Three-index conditions on a few orbitals: quartet HfCl, (11e, 10o)

The bond length is set to 2.34 Å. H is the Coulomb Hamiltonian of 11 electrons in the 10 natural orbitals of a ⁴A₂ CASSCF/def2-SVP (core potential on Hf) solution, with 9 inner orbitals (5 a₁, 2 b₁, 2 b₂) kept full. This finite model is defined by its integrals in double precision, and its lower bounds say nothing about the continuum.

Orbitals (C2v labels; main atomic weights; outer means beyond the valence shells):
1 (a₁): σ on Cl; Cl 3s 86%
2 (b₁), 3 (b₂): Cl 3pπ
4 (a₁): σ on Cl; Cl 3p 84%, Cl 3s 9%
5 (a₁), 6 (a₂): Hf 5dδ
7 (a₁): σ on Hf; Hf 6s 84%, Hf 5d 12%
8 (a₁): outer Cl dσ
9 (b₁), 10 (b₂): outer Cl dπ

The determinant Φ with occupations |2222111000⟩ and unpaired spins up lies at −506.7956 hartree. E is H's lowest quartet eigenvalue, in millihartree (mEh) from there, and −E will be called the correlation energy. On which orbitals must T1 and T2′ be imposed to mend the DQG lower bound?

Energy bounds are rounded outwards (lower ones down, upper ones up). The gaps and percentages that follow come from the printed numbers.

⟨H⟩ is linear in the one- and two-electron density matrices (the moments), so its minimum under conditions that every state obeys is a lower bound, here certified in interval arithmetic. The minimizing moments are called the optimum. With annihilators a, occupations n = a†a and their total N, ⟨B†B⟩ ≥ 0 for any linear combination B of monomials aa (D), a†a† (Q) or a†a (G). For aaa (T1) or a†aa (T2), the three-electron terms cancel in ⟨B†B + BB†⟩ ≥ 0. T2′ is ⟨B†B + CC†⟩ ≥ 0, where C is of type a†aa and B adds single annihilators to it. The moments are averaged over the quartet (Ψ's below, too), and obey the sum rules ⟨S²⟩ = 15/4 and ⟨X(N − 11)⟩ = 0 for X = 1 or a†a.

Full CI (5,008 ⁴A₂ functions) gives a state Ψ with the leading weights |2222111000⟩ 0.977, |2121111110⟩ 0.0044, |2211111101⟩ 0.0044, |2220111200⟩ 0.0029, |2112111011⟩ 0.0026, |2220111020⟩ 0.0018 and occupations 1.999, 1.989, 1.989, 1.978, 1.000, 1.000, 1.000, 0.017, 0.015, 0.015. Ψ proves E ≤ −49.9372 and is numerically exact, so a lower bound's gap to that is its own slack. DQG gives E ≥ −58.26 in 0.6 s, a gap of 8.3228 mEh, or 17% of the correlation energy.

Restricted to k orbitals, T1 and T2′ are matrices with one row for each operator, or k(2k² − k + 1) spin-adapted rows. The DQG optimum, with (uncertified) occupations 1.997, 1.982, 1.982, 1.977, 0.990, 0.990, 1.028, 0.020, 0.017, 0.017, violates them by over 10⁻⁵ on 24 of the 45 pairs, 111 of the 120 triples and 210 of the 210 quadruples of orbitals. An eigenvalue is the least value of a condition's mean square over B with coefficients of norm 1. Each line below adds the conditions on one of the most violated sets to DQG, or on all sets of a size at once, as separate matrices.
orbitals | rows | lowest eigenvalue | E ≥ | DQG gap closed
{4,5} | 14 | −0.0027 | −58.25 | 0.1%
{4,6} | 14 | −0.0027 | −58.25 | 0.1%
{4,5,8} | 48 | −0.0067 | −58.12 | 1.7%
{4,6,8} | 48 | −0.0067 | −58.12 | 1.7%
{4,7,8} | 48 | −0.0063 | −58.11 | 1.8%
{4,5,7,8} | 116 | −0.0069 | −57.95 | 3.7%
{4,6,7,8} | 116 | −0.0069 | −57.95 | 3.7%
{1,4,5,8} | 116 | −0.0067 | −58.01 | 3.0%
{1,4,6,8} | 116 | −0.0067 | −58.01 | 3.0%
all pairs | 630 | – | −57.76 | 6.0%
all triples | 5760 | – | −56.04 | 27%

Now grow the best of those quadruples, 4 [σ on Cl], 6 [Hf 5dδ], 7 [σ on Hf] and 8 [outer Cl dσ], by adding each time the orbital that exposes the lowest eigenvalue. The DQG optimum violates T1 on the set. For B = a₈↑a₇↓a₄↑ (braces are anticommutators), {B†, B} = n₄↑n₇↓n₈↑ + (1−n₄↑)(1−n₇↓)(1−n₈↑) = 1 − n₄↑ − n₇↓ − n₈↑ + n₄↑n₇↓ + n₄↑n₈↑ + n₇↓n₈↑ has the mean 0.002 in Ψ, but −0.003 in that optimum.
The DQG optimum violates T2′ on the set. Take B₁ = a†₈↓a₈↑a₇↓ and B₂ = a†₄↓a₇↓a₄↑.
rounded mean of | Ψ | DQG
{B₁†, B₁} = n₇↓n₈↑(1−n₈↓) + (1−n₇↓)(1−n₈↑)n₈↓ = n₈↓ + n₇↓n₈↑ − n₇↓n₈↓ − n₈↑n₈↓ | 0.0045 | 0.0026
{B₂†, B₂} = n₄↑(1−n₄↓)n₇↓ + (1−n₄↑)n₄↓(1−n₇↓) | 0.0045 | 0.0010
{B₁†, B₂} = −[n₇↓ + (1−n₇↓)]a†₄↓a†₈↑a₈↓a₄↑ = −a†₄↓a†₈↑a₈↓a₄↑ | 0.0042 | 0.0046
In the last column the cross term's size exceeds the Cauchy–Schwarz limit √(0.0026×0.0010) = 0.0016. For B = B₁ − B₂, ⟨B†B + BB†⟩ = 0.0026 + 0.0010 − 2×0.0046 = −0.0056, against 0.0006 in Ψ. With 116 rows on {4,6,7,8} (0.6 s), E ≥ −57.95: 3.7% of the DQG gap is closed.

Adding orbital 1, 2, 3, 5, 9 or 10 would expose an eigenvalue of −0.0014, −0.00077, −0.00077, −0.0088, −0.0020 or −0.0020, so 5 [Hf 5dδ] is next. The previous optimum violates T1 on the enlarged set. For B = a₇↑a₅↓a₅↑, {B†, B} = n₅↑n₅↓n₇↑ + (1−n₅↑)(1−n₅↓)(1−n₇↑) = 1 − n₅↑ − n₅↓ − n₇↑ + n₅↑n₅↓ + n₅↑n₇↑ + n₅↓n₇↑ has the rounded mean 0.0000 in Ψ, but −0.0011 in that optimum.
The previous optimum violates T2′ on the enlarged set. Take B₁ = a†₈↓a₈↑a₅↓ and B₂ = a†₄↓a₅↓a₄↑.
rounded mean of | Ψ | optimum
{B₁†, B₁} = n₅↓n₈↑(1−n₈↓) + (1−n₅↓)(1−n₈↑)n₈↓ = n₈↓ + n₅↓n₈↑ − n₅↓n₈↓ − n₈↑n₈↓ | 0.0045 | 0.0024
{B₂†, B₂} = n₄↑(1−n₄↓)n₅↓ + (1−n₄↑)n₄↓(1−n₅↓) | 0.0045 | 0.0012
{B₁†, B₂} = −[n₅↓ + (1−n₅↓)]a†₄↓a†₈↑a₈↓a₄↑ = −a†₄↓a†₈↑a₈↓a₄↑ | 0.0042 | 0.0044
In the last column the cross term's size exceeds the Cauchy–Schwarz limit √(0.0024×0.0012) = 0.0017. For B = B₁ − B₂, ⟨B†B + BB†⟩ = 0.0024 + 0.0012 − 2×0.0044 = −0.0052, against 0.0006 in Ψ. With 230 rows on {4,5,6,7,8} (1.0 s), E ≥ −57.70: 6.7% of the DQG gap is closed.

Adding orbital 1, 2, 3, 9 or 10 would expose an eigenvalue of −0.0014, −0.00064, −0.00064, −0.0021 or −0.0021, so 9 [outer Cl dπ] is next. The previous optimum violates T2′ on the enlarged set. Take B₁ = n₉↑a₅↑, B₂ = n₉↓a₅↑ and B₃ = a†₉↓a₉↑a₅↓.
rounded mean of | Ψ | optimum
{B₁†, B₁} = n₅↑n₉↑ + (1−n₅↑)n₉↑ = n₉↑ | 0.0073 | 0.0083
{B₂†, B₂} = n₅↑n₉↓ + (1−n₅↑)n₉↓ | 0.0073 | 0.0083
{B₃†, B₃} = n₅↓n₉↑(1−n₉↓) + (1−n₅↓)(1−n₉↑)n₉↓ | 0.0036 | 0.0006
{B₁†, B₂} = n₅↑n₉↑n₉↓ + (1−n₅↑)n₉↑n₉↓ = n₉↑n₉↓ | 0.0037 | 0.0061
{B₁†, B₃} = a†₉↓a₉↑a₅↓a†₅↑a†₉↑a₉↑ = −a†₅↑a†₉↓a₉↑a₅↓ | 0.0000 | −0.0017
{B₂†, B₃} = a†₅↑a†₉↓a₉↓a†₉↓a₉↑a₅↓ = a†₅↑a†₉↓a₉↑a₅↓ | 0.0000 | 0.0017
For B = B₁ − B₂ + 2B₃, the last column gives ⟨B†B + BB†⟩ = 0.0083 + 0.0083 + 4×0.0006 − 2×0.0061 − 4×0.0017 − 4×0.0017 = −0.0068, against 0.0216 in Ψ. With 402 rows on {4,5,6,7,8,9} (1.1 s), E ≥ −57.58: 8.2% of the DQG gap is closed.

Adding orbital 1, 2, 3 or 10 would expose an eigenvalue of −0.0016, −0.0036, −0.0019 or −0.0041, so 10 [outer Cl dπ] is next. The previous optimum violates T1 on the enlarged set. Take B₁ = a₁₀↓a₁₀↑a₈↑, B₂ = a₉↓a₉↑a₈↑ and B₃ = a₈↑a₄↓a₄↑.
rounded mean of | Ψ | optimum
{B₁†, B₁} = n₈↑n₁₀↑n₁₀↓ + (1−n₈↑)(1−n₁₀↑)(1−n₁₀↓) = 1 − n₈↑ − n₁₀↑ − n₁₀↓ + n₈↑n₁₀↑ + n₈↑n₁₀↓ + n₁₀↑n₁₀↓ | 0.9832 | 0.9850
{B₂†, B₂} = n₈↑n₉↑n₉↓ + (1−n₈↑)(1−n₉↑)(1−n₉↓) | 0.9832 | 0.9838
{B₃†, B₃} = n₄↑n₄↓n₈↑ + (1−n₄↑)(1−n₄↓)(1−n₈↑) | 0.0043 | 0.0035
{B₁†, B₂} = [n₈↑ + (1−n₈↑)]a†₁₀↑a†₁₀↓a₉↓a₉↑ = a†₁₀↑a†₁₀↓a₉↓a₉↑ | 0.0023 | 0.0013
{B₁†, B₃} = [n₈↑ + (1−n₈↑)]a†₁₀↑a†₁₀↓a₄↓a₄↑ = a†₁₀↑a†₁₀↓a₄↓a₄↑ | −0.0416 | −0.0495
{B₂†, B₃} = [n₈↑ + (1−n₈↑)]a†₉↑a†₉↓a₄↓a₄↑ = a†₉↑a†₉↓a₄↓a₄↑ | −0.0416 | −0.0496
For B = B₁ + B₂ + 15B₃, the last column gives ⟨B†B + BB†⟩ = 0.9850 + 0.9838 + 225×0.0035 + 2×0.0013 − 30×0.0495 − 30×0.0496 = −0.2141, against 0.4425 in Ψ.
The previous optimum violates T2′ on the enlarged set. Take B₁ = n₁₀↑a₅↑, B₂ = n₁₀↓a₅↑ and B₃ = a†₁₀↓a₁₀↑a₅↓.
rounded mean of | Ψ | optimum
{B₁†, B₁} = n₅↑n₁₀↑ + (1−n₅↑)n₁₀↑ = n₁₀↑ | 0.00733 | 0.00831
{B₂†, B₂} = n₅↑n₁₀↓ + (1−n₅↑)n₁₀↓ | 0.00733 | 0.00831
{B₃†, B₃} = n₅↓n₁₀↑(1−n₁₀↓) + (1−n₅↓)(1−n₁₀↑)n₁₀↓ | 0.00361 | 0.00085
{B₁†, B₂} = n₅↑n₁₀↑n₁₀↓ + (1−n₅↑)n₁₀↑n₁₀↓ = n₁₀↑n₁₀↓ | 0.00372 | 0.00618
{B₁†, B₃} = a†₁₀↓a₁₀↑a₅↓a†₅↑a†₁₀↑a₁₀↑ = −a†₅↑a†₁₀↓a₁₀↑a₅↓ | 0.00000 | −0.00129
{B₂†, B₃} = a†₅↑a†₁₀↓a₁₀↓a†₁₀↓a₁₀↑a₅↓ = a†₅↑a†₁₀↓a₁₀↑a₅↓ | 0.00000 | 0.00129
For B = B₁ − B₂ + 2B₃, the last column gives ⟨B†B + BB†⟩ = 0.00831 + 0.00831 + 4×0.00085 − 2×0.00618 − 4×0.00129 − 4×0.00129 = −0.00266, against 0.02166 in Ψ. With 644 rows on {4,5,6,7,8,9,10} (1.7 s), E ≥ −57.13: 14% of the DQG gap is closed.

Adding orbital 1, 2 or 3 would expose an eigenvalue of −0.0017, −0.0045 or −0.0045, so 2 [Cl 3pπ] is next. With 968 rows on {2,4,5,6,7,8,9,10} (2.7 s), E ≥ −54.82: 41% of the DQG gap is closed.

Adding orbital 1 or 3 would expose an eigenvalue of −0.0022 or −0.0045, so 3 [Cl 3pπ] is next. With 1,386 rows on {2,3,4,5,6,7,8,9,10} (6.7 s), E ≥ −51.899: 76% of the DQG gap is closed.

Orbital 1 [σ on Cl] comes last. With 1,910 rows on {1,2,3,4,5,6,7,8,9,10} (15 s), E ≥ −50.0461: 99% of the DQG gap is closed, and 0.1089 mEh (0.22% of the correlation energy) is left.

So 9 of the 10 orbitals, with 73% of the rows, bring 77% of what all 10 gain.